Dicke model of 4 + 2 qubits with a diamagnetic term

Qubits with Pauli matrices X, Y, Z form groups of N = 4 and 2, and Σₛ sums over group s. They couple to an untruncated mode through q = a + a† and yₛ = ΣₛXᵢ/√Nₛ. In units of a's quantum,
H = a†a + 0.75Σ₁Zᵢ + 2Σ₂Zᵢ + 0.25q² + 0.6qy₁ + 0.6qy₂.
Enclose the ground energy E over all spin sectors, and ⟨q²⟩.

Bounds and percentage ranges are rounded outwards (lower ends down, upper ends up), and product states' energies are rounded up. Gaps and percentage errors come from the printed numbers.

With |A|² = A†A, a†a = |a − a†|²/4 + q²/4 − 1/2, so the commuting coordinates x = (q, y₁, y₂) have the potential xᵀKx/4, with K = [2, 1.2, 1.2; 1.2, 0, 0; 1.2, 0, 0]. The qubits' splittings are Δ = 1.5, 4. If each group were an oscillator (Holstein–Primakoff), the squared frequencies would be the eigenvalues of diag(1, 1.5, 4)(K + diag(0, 1.5, 4)), so z³ − 20.25z² + 64.58z − 24.48 = 0 and z ≈ 0.438, 3.41, 16.4. The unrounded roots estimate E as (Σ√z − 6.5)/2 − 7 ≈ −6.9710. A product state with ⟨X⟩ = 0, 0, and each mode in its best Gaussian state, gives E ≤ −6.7928. Ritz's method on 465 permutation-symmetric states about it gives E ≤ −6.9604, a gain of C ≈ 0.168.

From below, subtract |A|²/4 for one operator A on each mode and each qubit, as if the ground state were a Gaussian in x.
For a: A = (a − a†) + 1.21q + 0.47y₁ + 0.24y₂. Its commutator leaves (1.21 − 1)/2 = 0.105.
For a qubit of group 1: A = −icY + 1.27(X − y₁/√4) + (0.55q + 1.17y₁ − 0.02y₂)/√4. Its own X has the weight 1.27 + (1.17 − 1.27)/4 = 1.245, so c = 1.5/1.245 ≈ 1.2048 makes the commutator supply 0.75Z. In the sum over the group, Σ(X − y/√N)² = N − y² and its cross terms cancel, so the group costs 4(c² + 1.27²)/4 ≤ 3.0645.
For a qubit of group 2: A = −icY + 2.03(X − y₂/√2) + (0.46q − 0.04y₁ + 2.01y₂)/√2. Its own X has the weight 2.03 + (2.01 − 2.03)/2 = 2.02, so c = 4/2.02 ≈ 1.9802, and the cost is 2(c² + 2.03²)/4 ≤ 4.0211.
Let W's rows be the linear forms in x that end each A. What is left of K is
K + diag(0, 1.27², 2.03²) − WᵀW = [0.0218, 0.0062, −0.004; 0.0062, 0.0215, −0.009; −0.004, −0.009, 0.0228].
That is positive semidefinite, with the nonzero pivots 0.022, 0.020, 0.019, so E ≥ 0.105 − 3.0645 − 4.0211 = −6.9806.

With more digits, and with parts of W left out:
restriction | lower bound | gap/C | time
no x in the mode's A (adiabatic) | −7.501 | 3.2 | 10 ms
W diagonal | −8.196 | 7.4 | 20 ms
no q in the qubits' A | −7.209 | 1.5 | 10 ms
no y in the mode's A | −7.075 | 0.68 | 10 ms
no restriction | −6.9639 | 0.021 | 10 ms
The oscillator estimate is too low by 4.2% to 6.4% of C.

Re-optimized squares give H + 0.05q² ≥ −6.9136 and H − 0.05q² ≥ −7.0207. Subtracting E ≤ −6.9604 and dividing shows 0.936 ≤ ⟨q²⟩ ≤ 1.206 in the ground state, where a's vacuum has 1.

With one thing changed, and C taken afresh in each row:
change | product state's ⟨X⟩ | its energy | oscillator estimate | E | gap/C
mode–qubit couplings × 0.25 | 0, 0 | −6.7928932 | −6.8013985 | [−6.8013896, −6.8013850] | 5.4e-4
× 0.5 | 0, 0 | −6.792893 | −6.828327 | [−6.828151, −6.828071] | 0.0023
× 0.75 | 0, 0 | −6.79289 | −6.87915 | [−6.87794, −6.87735] | 0.0070
× 1.5 | 0.788, 0.562 | −7.224 | unstable | [−7.609, −7.459] | 0.64
× 2 | 0.948, 0.844 | −9.765 | unstable | [−10.072, −9.823] | 4.3
each N × 4 | 0, 0 | −27.7928 | −27.9710 | [−27.9691, −27.9678] | 0.0074
each N × 20 | 0, 0 | −139.79289 | −139.97100 | [−139.97060, −139.97032] | 0.0016